A strict-correlation bound on the ground state of three electrons hopping on 5 sites of a square lattice

A finite lattice model has three spin-polarized electrons, at most one per site. The sites are A (0,0), B (1,0), C (1,1), D (0,2), E (1,2):

  A B
    C
  D E

The Coulomb pair energy 60/r is rounded to w = 60, 42, 30, 27 at squared distances r² = 1, 2, 4, 5. With n_i counting the particles on site i, the Hamiltonian is Ĥ = T + W, where W is the total repulsion and T hops with amplitude −t = −3 along the bonds AB, BC, CE, DE. E₀ is its lowest eigenvalue.

Bounds are rounded outwards (lower ones down, upper ones up). Gaps come from the printed numbers.

The pair energies are
   B  C  D  E
A 60 42 30 27
B    60 27 30
C       42 60
D          60

Upper bounds. Without hopping, the best configuration (list of occupied sites) is ACD, with repulsion 42 + 30 + 42 = 114, so E₀ ≤ 114. A trial vector from diagonalizing 10 states gives E₀ ≤ 109.60, with ⟨n⟩ = A 0.93, B 0.28, C 0.59, D 0.93, E 0.28 (rounding makes them total 3.01). Gaps are relative to the 4.40 that hopping gains.

Lower bounds. For any potential u, Ĥ = (T + Σ u_i n_i) + (W − Σ u_i n_i). The first part describes free fermions, and is at least the sum of its lowest filled levels, which are rounded down here. The second is classical, and is at least its minimum over the 10 configurations.
1. Take u = 0. The filled levels sum to −5.20 − 3.00 + 0.00 = −8.20. The classical minimum is 114, at ACD. So E₀ ≥ 105.80 (gap 86%).
2. Take the mean field of the trial occupations, Σ_{j≠i} w_ij ⟨n_j⟩, rounded and shifted: u = (0, 48, 35, 0, 48). The filled levels sum to −0.19 − 0.19 + 33.75 = 33.37. The classical minimum is 150 − 131 = 19, at BCE. So E₀ ≥ 52.37 (gap 1301%).
3. Maximize over u, which is Kohn–Sham theory with the strictly correlated functional, and round: u = (0, 3, 3, 0, 3). The filled levels sum to −3.00 − 1.86 + 1.14 = −3.72. The classical minimum is 117 − 6 = 111, at ABE (tied with ACD and BDE). So E₀ ≥ 107.28 (gap 53%).

Before u is rounded, mixtures of the free ground states and of the classical minima share one density, A 0.81, B 0.38, C 0.62, D 0.81, E 0.38 (uncertified). The determinant of the filled levels is itself a trial state, with energy at most 111.6. The gap of 2.32 has two sources: the trial vector lies 0.82 above step 3's sum of levels and 1.50 above its classical minimum. Seven of the vector's likeliest configurations are
configuration | repulsion W | Σu | W − Σu above its minimum | probability
ACD | 42 + 30 + 42 = 114 | 3 | 0 | 0.5463
ABD | 60 + 30 + 27 = 117 | 3 | 3 | 0.1525
ADE | 30 + 27 + 60 = 117 | 3 | 3 | 0.1525
ABE | 60 + 27 + 30 = 117 | 6 | 0 | 0.0507
BDE | 27 + 30 + 60 = 117 | 6 | 0 | 0.0507
ACE | 42 + 27 + 60 = 129 | 6 | 12 | 0.0233
BCD | 60 + 27 + 42 = 129 | 6 | 12 | 0.0233

Changing the hopping, with u optimized anew and each gap relative to that hopping's gain:
t | E₀ ≥, with u = 0 | E₀ ≥, best u | E₀ ≤ | gap
1 | 111.2 | 112.37 | 113.28 | 126%
3 | 105.8 | 107.28 | 109.60 | 53%
10 | 86.6 | 88.80 | 92.87 | 19%
30 | 32.0 | 35.70 | 40.12 | 6.0%
100 | −159.3 | −153.95 | −150.04 | 1.5%